A random-field ferromagnet on the triangular lattice, repeating every 9 sites

The infinite triangular lattice consists of the integer points (x, y), with metric R² = x² + xy + y². Spins σ = ±1 have H = −Σ J σσ′ − Σ η σ, with bonds on the pairs at R² = 1. The couplings have periods (3,0) and (0,3). Counting x from 0 along each row, the rows y = 0 to 2 of a cell are abc, def, ghi. Two letters name a bond, which may cross into the next cell. Unless listed, J = 1 and η = 0.

Sample 1: η = −3 on a, c, h; η = −4 on b, f; η = 5 on e.
Sample 2: η = 3 on a; η = −5 on h.
Sample 3: η = −1 on e; η = 1 on d; η = −2 on a, h; η = 3 on b, f; η = 4 on g; η = −5 on i.
Sample 4: η = 3 on i; η = −4 on g; η = 5 on a.

Bound each sample's ground-state energy per cell, E₀, over all configurations of the infinite lattice.

Per cell, E = −S + 2W, where S is the sum of the strengths |J| and |η|, and W is that sum over the broken (positive) terms. A path of bonds between opposite fields, written [a…b], must break a bond or an end's field. If such paths are weighted so that those through each term add to at most its strength, their total weight is at most W. Those tried here repeat no letter and have at most 6 terms.

Sample 1 has S = 49. Its shortest candidates have 3 terms ([be], [ce], [ef], [eh]), and the best weights give W ≥ 4. Breaking be, ce, ef, eh in every cell would pay for these, but gives [ade] no break. Allowing up to 4 terms (22 candidates) gives 5.
The certificate puts weight 1 on [be], [ce], [eh], [ef], [ade]. So E₀ ≥ −49 + 2·5 = −39.
Setting σ = −1 on the whole cell breaks e (a single letter is a field), so W = 5 and E₀ = −39. The shortest paths proved 80% of W.

Sample 2 has S = 35. Its shortest candidate has 3 terms ([ah]), and the best weights give W ≥ 1. Breaking ah in every cell would pay for it, but gives [agh] no break. Allowing up to 4 terms (4 candidates) gives 3.
The certificate puts weight 1 on [ah], [afh], [abh]. So E₀ ≥ −35 + 2·3 = −29.
Setting σ = −1 on the whole cell breaks a, so W = 3 and E₀ = −29. The shortest paths proved 33% of W. A ground state can break terms with spare strength only at zero density, and here these are ac, ad, ag, bc, bd, be, bi, ce, cf, cg, ci, de, df, dg, di, ef, eg, eh, fi, gh, gi, hi, h.

Sample 3 has S = 48. Its shortest candidates have 3 terms ([ab], [ad], [af], [ag], [be], [bh], [bi], [de], [di], [ef], [eg], [fh], [fi], [gh], [gi]), and the best weights give W ≥ 9. Breaking bi, fi, gi, a, d, e, h in every cell would pay for these, but gives [bhi] no break. Allowing up to 4 terms (66 candidates) gives 10.
The certificate puts weight 1 on [ag], [ab], [bi], [di], [eg], [fi], [fh], [gh], [gi], [bhi]. So E₀ ≥ −48 + 2·10 = −28.
Setting σ = +1 on the whole cell breaks a, e, h, i, so W = 10 and E₀ = −28. The shortest paths proved 90% of W. Strength is spare on ac, ad, af, ah, bc, bd, be, ce, cf, cg, ci, de, df, dg, ef, eh, f.

Sample 4 has S = 39. Its shortest candidates have 3 terms ([ag], [gi]), and the best weights give W ≥ 2. Breaking ag, gi in every cell would pay for these, but gives [adg] no break. Allowing up to 4 terms (8 candidates) gives 4.
The certificate puts weight 1 on [ag], [gi], [acg], [gdi]. So E₀ ≥ −39 + 2·4 = −31.
Setting σ = +1 on the whole cell breaks g, so W = 4 and E₀ = −31. The shortest paths proved 50% of W. Strength is spare on ab, ad, af, ah, bc, bd, be, bh, bi, ce, cf, ci, de, df, ef, eg, eh, fh, fi, gh, hi, a, i.

All this took 0.07 s.